Counting pairs by their shells: a lower bound on the ground-state energy of Cs³⁹⁺

In Cs³⁹⁺, 16 electrons move around a fixed nucleus of charge Z = 55. In atomic units their nonrelativistic Hamiltonian is H = Σ h_i + Σ 1/r_ij, with h = −½∇² − Z/r and the second sum over the 120 pairs. We bound the ground-state energy E in the continuum, by reducing H to a function of how many electrons are in each hydrogenic shell. Working is shown rounded, but the final bounds have been verified in exact and interval arithmetic. Bounds on E are rounded outwards, and the windows between them come from the printed numbers. Some other working uses unrounded values, so its last digits may not match, and a number printed as zero may only be small.

The shells K, L, M, N, O, … of h have n = 1, 2, 3, 4, 5, …, levels −1512.5/n², and room for 2n² electrons. An electron in the continuum has h ≥ 0, so it does no better than one in a high shell. Without any repulsion the lowest occupation is K²L⁸M⁶, with the energy −1512.5(2 + 8/4 + 6/9) = −7058.3. From above, the hydrogenic state 1s² 2s² 2p⁶ 3s² 3p⁴ ³P adds a repulsion of 837.6. Its orbitals do better with the separate charges 54.6 for 1s, 52.9 for 2s, 51 for 2p, 50 for 3s and 47.9 for 3p, made orthogonal in order of n, and give E ≤ −6259.2.

A constant repulsion for each type of pair
Name a pair's type A by its two shells, and let Π_A project on the antisymmetric pair states of that type. Let r_A be the largest eigenvalue of r₁₂ within A, and c_AB the norm of its block between A and B. If a state has parts a and b of those types, then with any positive weights y, 2|a||b| ≤ (y_B/y_A)|a|² + (y_A/y_B)|b|². So on any chosen set of types, the matrix of r₁₂ is at most Σ d_A Π_A, with d_A = r_A + Σ c_AB y_B/y_A summed over the other chosen types. Bazley's inequality says that 1/r₁₂ is at least the inverse of that matrix. So 1/r₁₂ ≥ Σ Π_A/d_A, and pairs of the other types keep no repulsion. Then E is at least the lowest energy of any occupation of the shells. Electrons beyond the shells of those types do best to fill the next shells in order, so we consider only occupations in which they do. Each type that we add raises the d of the others.

We quote r and c for Z = 1, rounded up, so that a pair's repulsion is Z/d. Roughly, r² is the sum of the two shells' mean square radii, and the root mean square radius of an s orbital is n√((5n² + 1)/2), or 1.73 for K, 6.48 for L, 14.4 for M and 25.5 for N. If only one occupation mattered, with p_A pairs of type A, the best y_A would be proportional to √p_A/d_A. For each try we optimize the weights against all occupations, to two digits and between 0.000001 and 1.

To choose which types to try at each step, we take the four lowest occupations, less any that lie above the lowest by more than 3% of the window between our two bounds. We rank the types that keep no repulsion in them by their total number of pairs divided by √(n⁴ + n′⁴), a rough measure of r for the shells n and n′. We try adding each of the top three, and the top two together, as far as there are that many. We stop when nothing is left to try, or when every try gains under 0.6% of the window (1.2% if it adds two types).

Start
Take the types within the shells up to L.
type | r | c to the types above | y
KK | 2.19 | – | 0.44
KL | 6.27 | 0.64 | 1
LL | 9.71 | 0.25, 0.88 | 0.9
The lowest occupation is K²L⁸M⁶, at −7058.3 + 55(1/4.16 + 16/7.34 + 28/10.81) = −6782.8. Next come K²L⁷M⁷ at −6623.3 and K²L⁶M⁸ at −6458.8. In K²L⁸M⁶ the couplings cost most for KL, whose d is 6.27 + (0.64·0.44 + 0.88·0.9)/1 = 7.34.

Step 1
In K²L⁸M⁶, the pairs that keep no repulsion are 12 KM, 48 LM and 15 MM.

When both of a type's shells are full, each of its pair states is occupied exactly once, so the mean eigenvalue of r₁₂ can replace the largest. That follows from keeping the block of r₁₂ as a matrix and using the convexity of 1/x. The means are 5.55 for KL and 7.72 for LL.

Some couplings are forbidden by the Pauli principle. In K²L⁸M⁶, a pair of type KL can't become LL. A pair's set of types may depend on the other electrons' shells, since those commute with everything that acts on the pair. So we can leave out any type for which they leave no room, and its coupling with it. An outer type then pays nothing for its coupling to a full inner shell, so the weights should fall steeply outwards, until an occupation with an inner hole comes down level with the lowest.
try | r | lowest occupations, within 0.8 | gain
add KM | 13.62 | K²L⁸M⁶ | 20.5
add LM | 16.81 | K²L⁸M⁶ | 100.8
add MM | 23.32 | K²L⁸M⁶ | 23.7
add KM and LM | 13.62 and 16.81 | K²L⁸M⁶ | 118.0
use the means | – | K²L⁸M⁶ | 45.6
drop the forbidden couplings | – | K²L⁸M⁶ | 48.5
Going by the gain for each type added, we add LM. Of the chosen types, it couples most to LL (c = 2.49) and KL (c = 0.42). The weights become 0.43 for KK, 1 for KL, 0.76 for LL and 0.63 for LM. The lowest occupation is K²L⁸M⁶, at −7058.3 + 55(1/4.35 + 16/7.48 + 28/13.07 + 48/20.59) = −6682.0. Next come K²L⁸M⁵N at −6629.9 and K²L⁸M⁴N² at −6577.7.

Step 2
In K²L⁸M⁶, the pairs that keep no repulsion are 12 KM and 15 MM.
try | r | lowest occupations, within 0.8 | gain
add KM | 13.62 | K²L⁸M⁶ | 17.2
add MM | 23.32 | K²L⁸M⁶ | 13.2
add KM and MM | 13.62 and 23.32 | K²L⁸M⁶ | 30.0
use the means | – | K²L⁸M⁶ | 35.0
drop the forbidden couplings | – | K²L⁸M⁶ and K²L⁷M⁷ | 104.6
So we drop the forbidden couplings. The weights become 1 for KK, 0.05 for KL, 0.00023 for LL and 0.000001 for LM. The lowest occupation is K²L⁸M⁶, at −7058.3 + 55(1/2.19 + 16/6.27 + 28/9.72 + 48/16.81) = −6577.4. Next come K²L⁷M⁷ at −6577.4 and K²L⁸M⁵N at −6530.0.

Step 3
In K²L⁸M⁶, the pairs that keep no repulsion are 12 KM and 15 MM.
try | r | lowest occupations, within 0.8 | gain
add KM | 13.62 | K²L⁸M⁶ and K²L⁷M⁷ | 45.8
add MM | 23.32 | K²L⁸M⁶ and K²L⁷M⁷ | 33.5
add KM and MM | 13.62 and 23.32 | K²L⁸M⁶ and K²L⁷M⁷ | 78.0
use the means | – | K²L⁸M⁶ and K²L⁷M⁷ | 53.6
Going by the gain for each type added, we use the means. The weights become 1 for KK, 0.095 for KL, 0.000011 for LL and 0.000001 for LM. The lowest occupation is K²L⁸M⁶, at −7058.3 + 55(1/2.19 + 16/5.55 + 28/7.95 + 48/16.81) = −6523.8. Next come K²L⁷M⁷ at −6523.8 and K²L⁸M⁵N at −6476.5. In K²L⁸M⁶ the couplings cost most for LL, whose d is 7.72 + (2.49·0.000001)/0.000011 = 7.95.

Step 4
In K²L⁸M⁶, the pairs that keep no repulsion are 12 KM and 15 MM.
try | r | lowest occupations, within 0.8 | gain
add KM | 13.62 | K²L⁸M⁶ and K²L⁷M⁷ | 40.2
add MM | 23.32 | K²L⁷M⁷ and K²L⁸M⁶ | 31.0
add KM and MM | 13.62 and 23.32 | K²L⁸M⁶ and K²L⁷M⁷ | 69.9
Going by the gain for each type added, we add KM. Of the chosen types, it couples most to KL (c = 1.82) and LM (c = 0.71). The weights become 1 for KK, 0.0041 for KL, 0.0000056 for LL, 0.00025 for KM and 0.000001 for LM. The lowest occupation is K²L⁸M⁶, at −7058.3 + 55(1/2.19 + 16/5.66 + 28/8.16 + 12/13.62 + 48/16.81) = −6483.6. Next come K²L⁷M⁷ at −6483.4 and K²L⁸M⁵N at −6444.4.

Step 5
In K²L⁸M⁶, the pairs that keep no repulsion are 15 MM.
try | r | lowest occupations, within 0.8 | gain
add MM | 23.32 | K²L⁸M⁶ and K²L⁷M⁷ | 29.7
So we add MM. Of the chosen types, it couples most to LM (c = 2.76) and LL (c = 1.26). The weights become 1 for KK, 0.011 for KL, 0.00004 for LL, 0.00086 for KM, 0.0000077 for LM and 0.000001 for MM. The lowest occupation is K²L⁸M⁶, at −7058.3 + 55(1/2.19 + 16/5.69 + 28/8.23 + 12/13.62 + 48/17.17 + 15/23.32) = −6453.9. Next come K²L⁷M⁷ at −6453.9 and K²L⁸M⁵N at −6425.9.

The proof
These are the types that we have chosen.
type | r | c to the types above | y
KK | 2.19 | – | 1
KL | 6.27 | 0.64 | 0.011
LL | 9.71 | 0.25, 0.88 | 0.00004
KM | 13.62 | 0.27, 1.82, 0.41 | 0.00086
LM | 16.81 | 0.16, 0.42, 2.49, 0.71 | 0.0000077
MM | 23.32 | 0.05, 0.16, 1.26, 0.40, 2.76 | 0.000001
There are finitely many occupations to compare, and K²L⁸M⁶ is the lowest of them all. So −6454.0 ≤ E ≤ −6259.2, a window of 194.8.

Where the repulsion went
The hydrogenic state's repulsion is 837.6. Replacing ⟨1/r₁₂⟩ by 1/⟨r₁₂⟩ in each of its pair states leaves 671.6. Using one distance for each type leaves 624.0. Paying for the couplings leaves 604.4.

A second case, with the same method and notation
In Cs³⁶⁺, 19 electrons move around a fixed nucleus of charge Z = 55. In atomic units their nonrelativistic Hamiltonian is H = Σ h_i + Σ 1/r_ij, with h = −½∇² − Z/r and the second sum over the 171 pairs. We bound the ground-state energy E in the continuum, by reducing H to a function of how many electrons are in each hydrogenic shell.

The shells K, L, M, N, O, … of h have n = 1, 2, 3, 4, 5, …, levels −1512.5/n², and room for 2n² electrons. Without any repulsion the lowest occupation is K²L⁸M⁹, with the energy −1512.5(2 + 8/4 + 9/9) = −7562.5. From above, the hydrogenic state 1s² 2s² 2p⁶ 3s² 3p⁶ 3d ²D adds a repulsion of 1078.2. Its orbitals do better with the separate charges 54.6 for 1s, 52.9 for 2s, 51.1 for 2p, 49.6 for 3s, 47.3 for 3p and 44.2 for 3d, made orthogonal in order of n, and give E ≤ −6545.0.

We quote r and c for Z = 1, rounded up, so that a pair's repulsion is Z/d. Roughly, r² is the sum of the two shells' mean square radii, and the root mean square radius of an s orbital is n√((5n² + 1)/2), or 1.73 for K, 6.48 for L, 14.4 for M and 25.5 for N.

Start
Take the types within the shells up to L.
type | r | c to the types above | y
KK | 2.19 | – | 0.44
KL | 6.27 | 0.64 | 1
LL | 9.71 | 0.25, 0.88 | 0.9
The lowest occupation is K²L⁸M⁹, at −7562.5 + 55(1/4.16 + 16/7.34 + 28/10.81) = −7287.0. Next come K²L⁷M¹⁰ at −7127.5 and K²L⁶M¹¹ at −6962.9. In K²L⁸M⁹ the couplings cost most for KL, whose d is 6.27 + (0.64·0.44 + 0.88·0.9)/1 = 7.34.

Step 1
In K²L⁸M⁹, the pairs that keep no repulsion are 18 KM, 72 LM and 36 MM.

When both of a type's shells are full, each of its pair states is occupied exactly once, so the mean eigenvalue of r₁₂ can replace the largest. The means are 5.55 for KL and 7.72 for LL.

Some couplings are forbidden by the Pauli principle. In K²L⁸M⁹, a pair of type KL can't become LL.
try | r | lowest occupations, within 1 | gain
add KM | 13.62 | K²L⁸M⁹ | 37.5
add LM | 16.81 | K²L⁸M⁹ | 166.7
add MM | 23.32 | K²L⁸M⁹ | 66.3
add LM and MM | 16.81 and 23.32 | K²L⁸M⁹ | 209.9
use the means | – | K²L⁸M⁹ | 45.6
drop the forbidden couplings | – | K²L⁸M⁹ | 48.5
Going by the gain for each type added, we add LM. Of the chosen types, it couples most to LL (c = 2.49) and KL (c = 0.42). The weights become 0.42 for KK, 1 for KL, 0.71 for LL and 0.81 for LM. The lowest occupation is K²L⁸M⁹, at −7562.5 + 55(1/4.45 + 16/7.50 + 28/13.94 + 72/19.59) = −7120.3. Next come K²L⁸M⁸N at −7069.2 and K²L⁸M⁷N² at −7018.1.

Step 2
In K²L⁸M⁹, the pairs that keep no repulsion are 18 KM and 36 MM.
try | r | lowest occupations, within 1 | gain
add KM | 13.62 | K²L⁸M⁹ | 31.8
add MM | 23.32 | K²L⁸M⁹ | 43.2
add KM and MM | 13.62 and 23.32 | K²L⁸M⁹ | 73.9
use the means | – | K²L⁸M⁹ | 32.3
drop the forbidden couplings | – | K²L⁸M⁹ and K²L⁷M¹⁰ | 114.1
So we drop the forbidden couplings. The weights become 1 for KK, 0.081 for KL, 0.000012 for LL and 0.000001 for LM. The lowest occupation is K²L⁸M⁹, at −7562.5 + 55(1/2.19 + 16/6.27 + 28/9.92 + 72/16.81) = −7006.2. Next come K²L⁷M¹⁰ at −7006.2 and K²L⁸M⁸N at −6958.8. In K²L⁸M⁹ the couplings cost most for LL, whose d is 9.71 + (2.49·0.000001)/0.000012 = 9.92.

Step 3
In K²L⁸M⁹, the pairs that keep no repulsion are 18 KM and 36 MM.
try | r | lowest occupations, within 1 | gain
add KM | 13.62 | K²L⁸M⁹ and K²L⁷M¹⁰ | 66.3
add MM | 23.32 | K²L⁸M⁹ and K²L⁷M¹⁰ | 78.4
add KM and MM | 13.62 and 23.32 | K²L⁸M⁹ and K²L⁷M¹⁰ | 141.8
use the means | – | K²L⁷M¹⁰ and K²L⁸M⁹ | 49.4
Going by the gain for each type added, we add MM. Of the chosen types, it couples most to LM (c = 2.76) and LL (c = 1.26). The weights become 1 for KK, 0.1 for KL, 0.000076 for LL, 0.000013 for LM and 0.000001 for MM. The lowest occupation is K²L⁸M⁹, at −7562.5 + 55(1/2.19 + 16/6.27 + 28/10.15 + 72/17.02 + 36/23.32) = −6927.8. Next come K²L⁷M¹⁰ at −6927.7 and K²L⁸M⁸N at −6899.0.

Step 4
In K²L⁸M⁹, the pairs that keep no repulsion are 18 KM.
try | r | lowest occupations, within 1 | gain
add KM | 13.62 | K²L⁸M⁹ and K²L⁷M¹⁰ | 63.4
use the means | – | K²L⁸M⁹ and K²L⁷M¹⁰ | 44.3
So we add KM. Of the chosen types, it couples most to KL (c = 1.82) and LM (c = 0.71). The weights become 1 for KK, 0.011 for KL, 0.000029 for LL, 0.00099 for KM, 0.0000075 for LM and 0.000001 for MM. The lowest occupation is K²L⁸M⁹, at −7562.5 + 55(1/2.19 + 16/6.43 + 28/10.40 + 18/13.62 + 72/17.18 + 36/23.32) = −6864.4. Next come K²L⁷M¹⁰ at −6864.3 and K²L⁸M⁸N at −6843.4.

Step 5
try | r | lowest occupations, within 1 | gain
use the means | – | K²L⁸M⁹ and K²L⁷M¹⁰ | 37.0
So we use the means. The weights become 1 for KK, 0.0063 for KL, 0.000011 for LL, 0.001 for KM, 0.0000043 for LM and 0.000001 for MM. The lowest occupation is K²L⁸M⁹, at −7562.5 + 55(1/2.19 + 16/5.84 + 28/8.81 + 18/13.62 + 72/17.45 + 36/23.32) = −6827.3. Next come K²L⁷M¹⁰ at −6827.2 and K²L⁸M⁸N at −6806.0. In K²L⁸M⁹ the couplings cost most for LL, whose d is 7.72 + (2.49·0.0000043 + 1.26·0.000001)/0.000011 = 8.81.

The proof
These are the types that we have chosen.
type | r | c to the types above | y
KK | 2.19 | – | 1
KL | 6.27 | 0.64 | 0.0063
LL | 9.71 | 0.25, 0.88 | 0.000011
KM | 13.62 | 0.27, 1.82, 0.41 | 0.001
LM | 16.81 | 0.16, 0.42, 2.49, 0.71 | 0.0000043
MM | 23.32 | 0.05, 0.16, 1.26, 0.40, 2.76 | 0.000001
There are finitely many occupations to compare, and K²L⁸M⁹ is the lowest of them all. So −6827.4 ≤ E ≤ −6545.0, a window of 282.4.

Where the repulsion went
The hydrogenic state's repulsion is 1078.2. Replacing ⟨1/r₁₂⟩ by 1/⟨r₁₂⟩ in each of its pair states leaves 866.9. Using one distance for each type leaves 776.3. Paying for the couplings leaves 735.2.

A third case, with the same method and notation
In Cs³³⁺, 22 electrons move around a fixed nucleus of charge Z = 55. In atomic units their nonrelativistic Hamiltonian is H = Σ h_i + Σ 1/r_ij, with h = −½∇² − Z/r and the second sum over the 231 pairs. We bound the ground-state energy E in the continuum, by reducing H to a function of how many electrons are in each hydrogenic shell.

The shells K, L, M, N, O, … of h have n = 1, 2, 3, 4, 5, …, levels −1512.5/n², and room for 2n² electrons. Without any repulsion the lowest occupation is K²L⁸M¹², with the energy −1512.5(2 + 8/4 + 12/9) = −8067. From above, the hydrogenic state 1s² 2s² 2p⁶ 3s² 3p⁶ 3d⁴ ⁵D adds a repulsion of 1372. Its orbitals do better with the separate charges 54.6 for 1s, 52.8 for 2s, 51 for 2p, 49.1 for 3s, 46.6 for 3p and 43 for 3d, made orthogonal in order of n, and give E ≤ −6788.

Start
Take the types within the shells up to L.
type | r | c to the types above | y
KK | 2.19 | – | 0.44
KL | 6.27 | 0.64 | 1
LL | 9.71 | 0.25, 0.88 | 0.9
The lowest occupation is K²L⁸M¹², at −8067 + 55(1/4.16 + 16/7.34 + 28/10.81) = −7791. Next come K²L⁷M¹³ at −7632 and K²L⁶M¹⁴ at −7467. In K²L⁸M¹² the couplings cost most for KL, whose d is 6.27 + (0.64·0.44 + 0.88·0.9)/1 = 7.34.

Step 1
In K²L⁸M¹², the pairs that keep no repulsion are 24 KM, 96 LM and 66 MM.

When both of a type's shells are full, each of its pair states is occupied exactly once, so the mean eigenvalue of r₁₂ can replace the largest. The means are 5.55 for KL and 7.72 for LL.

Some couplings are forbidden by the Pauli principle. In K²L⁸M¹², a pair of type KL can't become LL.
try | r | lowest occupations, within 1 | gain
add KM | 13.62 | K²L⁸M¹² | 56
add LM | 16.81 | K²L⁸M¹² | 235
add MM | 23.32 | K²L⁸M¹² | 130
add LM and MM | 16.81 and 23.32 | K²L⁸M¹² | 327
use the means | – | K²L⁸M¹² | 46
drop the forbidden couplings | – | K²L⁸M¹² | 49
Going by the gain for each type added, we add LM. Of the chosen types, it couples most to LL (c = 2.49) and KL (c = 0.42). The weights become 0.42 for KK, 1 for KL, 0.68 for LL and 0.97 for LM. The lowest occupation is K²L⁸M¹², at −8067 + 55(1/4.49 + 16/7.54 + 28/14.71 + 96/19.06) = −7556. Next come K²L⁸M¹¹N at −7506 and K²L⁸M¹⁰N² at −7455.

Step 2
In K²L⁸M¹², the pairs that keep no repulsion are 24 KM and 66 MM.
try | r | lowest occupations, within 1 | gain
add KM | 13.62 | K²L⁸M¹² | 48
add MM | 23.32 | K²L⁸M¹² | 91
add KM and MM | 13.62 and 23.32 | K²L⁸M¹² | 137
use the means | – | K²L⁸M¹² | 30
drop the forbidden couplings | – | K²L⁸M¹² and K²L⁷M¹³ | 121
Going by the gain for each type added, we drop the forbidden couplings. The weights become 1 for KK, 0.084 for KL, 0.0000058 for LL and 0.000001 for LM. The lowest occupation is K²L⁸M¹², at −8067 + 55(1/2.19 + 16/6.27 + 28/10.14 + 96/16.81) = −7435. Next come K²L⁷M¹³ at −7435 and K²L⁸M¹¹N at −7388. In K²L⁸M¹² the couplings cost most for LL, whose d is 9.71 + (2.49·0.000001)/0.0000058 = 10.14.

Step 3
In K²L⁸M¹², the pairs that keep no repulsion are 24 KM and 66 MM.
try | r | lowest occupations, within 1 | gain
add KM | 13.62 | K²L⁸M¹² and K²L⁷M¹³ | 87
add MM | 23.32 | K²L⁷M¹³ and K²L⁸M¹² | 141
add KM and MM | 13.62 and 23.32 | K²L⁸M¹² and K²L⁷M¹³ | 223
use the means | – | K²L⁸M¹² and K²L⁷M¹³ | 45
Going by the gain for each type added, we add MM. Of the chosen types, it couples most to LM (c = 2.76) and LL (c = 1.26). The weights become 1 for KK, 0.0072 for KL, 0.000019 for LL, 0.0000056 for LM and 0.000001 for MM. The lowest occupation is K²L⁷M¹³, at −7857 + 55(1/2.19 + 14/6.27 + 21/10.51 + 91/25.75 + 78/38.78) = −7294. Next come K²L⁸M¹² at −7294 and K²L⁸M¹¹N at −7272.

Step 4
In K²L⁷M¹³, the pairs that keep no repulsion are 26 KM.
try | r | lowest occupations, within 1 | gain
add KM | 13.62 | K²L⁸M¹² and K²L⁷M¹³ | 82
use the means | – | K²L⁷M¹³ and K²L⁸M¹² | 37
So we add KM. Of the chosen types, it couples most to KL (c = 1.82) and LM (c = 0.71). The weights become 1 for KK, 0.0068 for KL, 0.00001 for LL, 0.0012 for KM, 0.0000044 for LM and 0.000001 for MM. The lowest occupation is K²L⁸M¹², at −8067 + 55(1/2.19 + 16/6.59 + 28/10.93 + 24/13.62 + 96/17.44 + 66/23.32) = −7212. Next come K²L⁷M¹³ at −7212 and K²L⁸M¹¹N at −7198.

Step 5
try | r | lowest occupations, within 1 | gain
use the means | – | K²L⁷M¹³ and K²L⁸M¹² | 29
So we use the means. The weights become 1 for KK, 0.0044 for KL, 0.0000052 for LL, 0.0013 for KM, 0.0000028 for LM and 0.000001 for MM. The lowest occupation is K²L⁷M¹³, at −7857 + 55(1/2.19 + 14/6.81 + 21/11.29 + 26/19.78 + 91/22.42 + 78/31.05) = −7182. Next come K²L⁸M¹² at −7182 and K²L⁸M¹¹N at −7167. In K²L⁷M¹³ the couplings cost most for LM, whose d is 16.81 + (2.49·0.0000052 + 2.76·0.000001)/0.0000028 = 22.42.

The proof
These are the types that we have chosen.
type | r | c to the types above | y
KK | 2.19 | – | 1
KL | 6.27 | 0.64 | 0.0044
LL | 9.71 | 0.25, 0.88 | 0.0000052
KM | 13.62 | 0.27, 1.82, 0.41 | 0.0013
LM | 16.81 | 0.16, 0.42, 2.49, 0.71 | 0.0000028
MM | 23.32 | 0.05, 0.16, 1.26, 0.40, 2.76 | 0.000001
There are finitely many occupations to compare, and K²L⁷M¹³ is the lowest of them all. So −7183 ≤ E ≤ −6788, a window of 395.

Where the repulsion went
The hydrogenic state's repulsion is 1372. Replacing ⟨1/r₁₂⟩ by 1/⟨r₁₂⟩ in each of its pair states leaves 1112. Using one distance for each type leaves 950. Paying for the couplings leaves 884.

A fourth case, with the same method and notation
In Cs²⁴⁺, 31 electrons move around a fixed nucleus of charge Z = 55. In atomic units their nonrelativistic Hamiltonian is H = Σ h_i + Σ 1/r_ij, with h = −½∇² − Z/r and the second sum over the 465 pairs. We bound the ground-state energy E in the continuum, by reducing H to a function of how many electrons are in each hydrogenic shell.

The shells K, L, M, N, O, … of h have n = 1, 2, 3, 4, 5, …, levels −1512.5/n², and room for 2n² electrons. Without any repulsion the lowest occupation is K²L⁸M¹⁸N³, with the energy −1512.5(2 + 8/4 + 18/9 + 3/16) = −9359. From above, the hydrogenic state 1s² 2s² 2p⁶ 3s² 3p⁶ 3d¹⁰ 4s² 4p ²P° adds a repulsion of 2320. Its orbitals do better with the separate charges 54.5 for 1s, 52.6 for 2s, 50.8 for 2p, 48.9 for 3s, 45.3 for 3p, 40.2 for 3d, 43.5 for 4s and 39.9 for 4p, made orthogonal in order of n, and give E ≤ −7268.

We quote r and c for Z = 1, rounded up, so that a pair's repulsion is Z/d. Roughly, r² is the sum of the two shells' mean square radii, and the root mean square radius of an s orbital is n√((5n² + 1)/2), or 1.73 for K, 6.48 for L, 14.4 for M, 25.5 for N and 39.7 for O.

Start
Take the types that occur in K²L⁸M¹⁸N³.
type | r | c to the types above | y
KK | 2.19 | – | 0.37
KL | 6.27 | 0.64 | 0.78
LL | 9.71 | 0.25, 0.88 | 0.5
KM | 13.62 | 0.27, 1.82, 0.41 | 0.58
LM | 16.81 | 0.16, 0.42, 2.49, 0.71 | 1
MM | 23.32 | 0.05, 0.16, 1.26, 0.40, 2.76 | 0.74
KN | 24.07 | 0.17, 0.77, 0.20, 3.78, 0.36, 0.16 | 0.036
LN | 26.99 | 0.10, 0.24, 1.05, 0.44, 3.80, 1.84, 0.73 | 0.08
MN | 33.43 | 0.05, 0.12, 0.78, 0.21, 1.65, 5.37, 0.30, 2.25 | 0.2
NN | 42.95 | 0.02, 0.05, 0.26, 0.11, 0.64, 3.13, 0.25, 1.17, 5.63 | 0.000001
The lowest occupation is K²L⁸M¹⁸N³, at −9359 + 55(1/4.90 + 16/9.27 + 28/19.08 + 36/18.70 + 144/21.54 + 153/30.07 + 6/122.76 + 24/110.02 + 54/65.62 + 3/4425042.95) = −8358. Next come K²L⁸M¹⁸N²O at −8344 and K²L⁸M¹⁸NO² at −8330. In K²L⁸M¹⁸N³ the couplings cost most for LM, whose d is 16.81 + (0.16·0.37 + 0.42·0.78 + 2.49·0.5 + 0.71·0.58 + 2.76·0.74 + 0.36·0.036 + 3.80·0.08 + 1.65·0.2 + 0.64·0.000001)/1 = 21.54.

Step 1
In K²L⁸M¹⁸N²O, the pairs that keep no repulsion are 2 KO, 8 LO, 18 MO and 2 NO.

When both of a type's shells are full, each of its pair states is occupied exactly once, so the mean eigenvalue of r₁₂ can replace the largest. The means are 5.55 for KL, 7.72 for LL, 11.62 for KM, 12.74 for LM and 16.51 for MM.

Some couplings are forbidden by the Pauli principle. In K²L⁸M¹⁸N³, a pair of type NN can't become MN.
try | r | lowest occupations, within 2 | gain
add KO | 37.54 | K²L⁸M¹⁸N³ | 0
add LO | 40.34 | K²L⁸M¹⁸N³ | 0
add MO | 46.49 | K²L⁸M¹⁸N³ | 0
add LO and MO | 40.34 and 46.49 | K²L⁸M¹⁸N³ | 0
use the means | – | K²L⁸M¹⁷N⁴ | 55
drop the forbidden couplings | – | K²L⁷M¹⁷N⁵ and K²L⁸M¹⁷N⁴ | 312
So we drop the forbidden couplings. The weights become 1 for KK, 0.024 for KL, 0.00012 for LL, 0.007 for KM, 0.000076 for LM, 0.000027 for MM, 0.001 for KN, 0.000013 for LN, 0.00001 for MN and 0.000001 for NN. The lowest occupation is K²L⁷M¹⁷N⁵, at −9001 + 55(1/2.21 + 14/6.84 + 21/11.47 + 34/20.41 + 119/22.60 + 136/34.08 + 10/69.05 + 35/60.72 + 85/63.96 + 10/163.10) = −8046. Next come K²L⁸M¹⁷N⁴ at −8046 and K²L⁸M¹⁷N³O at −8044. In K²L⁷M¹⁷N⁵ the couplings cost most for MM, whose d is 23.32 + (2.76·0.000076 + 1.84·0.000013 + 5.37·0.00001 + 3.13·0.000001)/0.000027 = 34.08.

Step 2
In K²L⁸M¹⁷N³O, the pairs that keep no repulsion are 2 KO, 8 LO, 17 MO and 3 NO.
try | r | lowest occupations, within 2 | gain
add KO | 37.54 | K²L⁷M¹⁷N⁵ and K²L⁸M¹⁷N⁴ | 0
add LO | 40.34 | K²L⁷M¹⁷N⁵ and K²L⁸M¹⁷N⁴ | 0
add MO | 46.49 | K²L⁸M¹⁷N⁴ and K²L⁷M¹⁷N⁵ | −1
add LO and MO | 40.34 and 46.49 | K²L⁸M¹⁷N⁴ and K²L⁷M¹⁷N⁵ | −1
use the means | – | K²L⁷M¹⁷N⁵ and K²L⁸M¹⁷N⁴ | 25
A negative gain comes only from our limits on the weights, since a new type with y → 0 would cost nothing. So we use the means. The weights become 1 for KK, 0.018 for KL, 0.000071 for LL, 0.0066 for KM, 0.00005 for LM, 0.000025 for MM, 0.001 for KN, 0.0000089 for LN, 0.0000095 for MN and 0.000001 for NN. The lowest occupation is K²L⁷M¹⁷N⁵, at −9001 + 55(1/2.20 + 14/6.98 + 21/11.70 + 34/19.16 + 119/22.73 + 136/31.66 + 10/62.91 + 35/59.25 + 85/58.95 + 10/138.85) = −8021. Next come K²L⁸M¹⁷N⁴ at −8021 and K²L⁸M¹⁷N³O at −8019. In K²L⁷M¹⁷N⁵ the couplings cost most for LM, whose d is 16.81 + (2.49·0.000071 + 2.76·0.000025 + 3.80·0.0000089 + 1.65·0.0000095 + 0.64·0.000001)/0.00005 = 22.73.

Step 3
In K²L⁸M¹⁷N³O, the pairs that keep no repulsion are 2 KO, 8 LO, 17 MO and 3 NO.
try | r | lowest occupations, within 2 | gain
add KO | 37.54 | K²L⁷M¹⁷N⁵ and K²L⁸M¹⁷N⁴ | 0
add LO | 40.34 | K²L⁸M¹⁷N⁴ and K²L⁷M¹⁷N⁵ | −1
add MO | 46.49 | K²L⁷M¹⁷N⁵ and K²L⁸M¹⁷N⁴ | −1
add LO and MO | 40.34 and 46.49 | K²L⁸M¹⁷N⁴ and K²L⁷M¹⁷N⁵ | −1
Nothing here helps, so we stop.

The proof
These are the types that we have chosen.
type | r | c to the types above | y
KK | 2.19 | – | 1
KL | 6.27 | 0.64 | 0.018
LL | 9.71 | 0.25, 0.88 | 0.000071
KM | 13.62 | 0.27, 1.82, 0.41 | 0.0066
LM | 16.81 | 0.16, 0.42, 2.49, 0.71 | 0.00005
MM | 23.32 | 0.05, 0.16, 1.26, 0.40, 2.76 | 0.000025
KN | 24.07 | 0.17, 0.77, 0.20, 3.78, 0.36, 0.16 | 0.001
LN | 26.99 | 0.10, 0.24, 1.05, 0.44, 3.80, 1.84, 0.73 | 0.0000089
MN | 33.43 | 0.05, 0.12, 0.78, 0.21, 1.65, 5.37, 0.30, 2.25 | 0.0000095
NN | 42.95 | 0.02, 0.05, 0.26, 0.11, 0.64, 3.13, 0.25, 1.17, 5.63 | 0.000001
There are finitely many occupations to compare, and K²L⁷M¹⁷N⁵ is the lowest of them all. So −8022 ≤ E ≤ −7268, a window of 754.

Where the repulsion went
The hydrogenic state's repulsion is 2320. Replacing ⟨1/r₁₂⟩ by 1/⟨r₁₂⟩ in each of its pair states leaves 1888. Using one distance for each type leaves 1840. Paying for the couplings leaves 1721. The occupation K²L⁷M¹⁷N⁵ then lies another 384 below K²L⁸M¹⁸N³.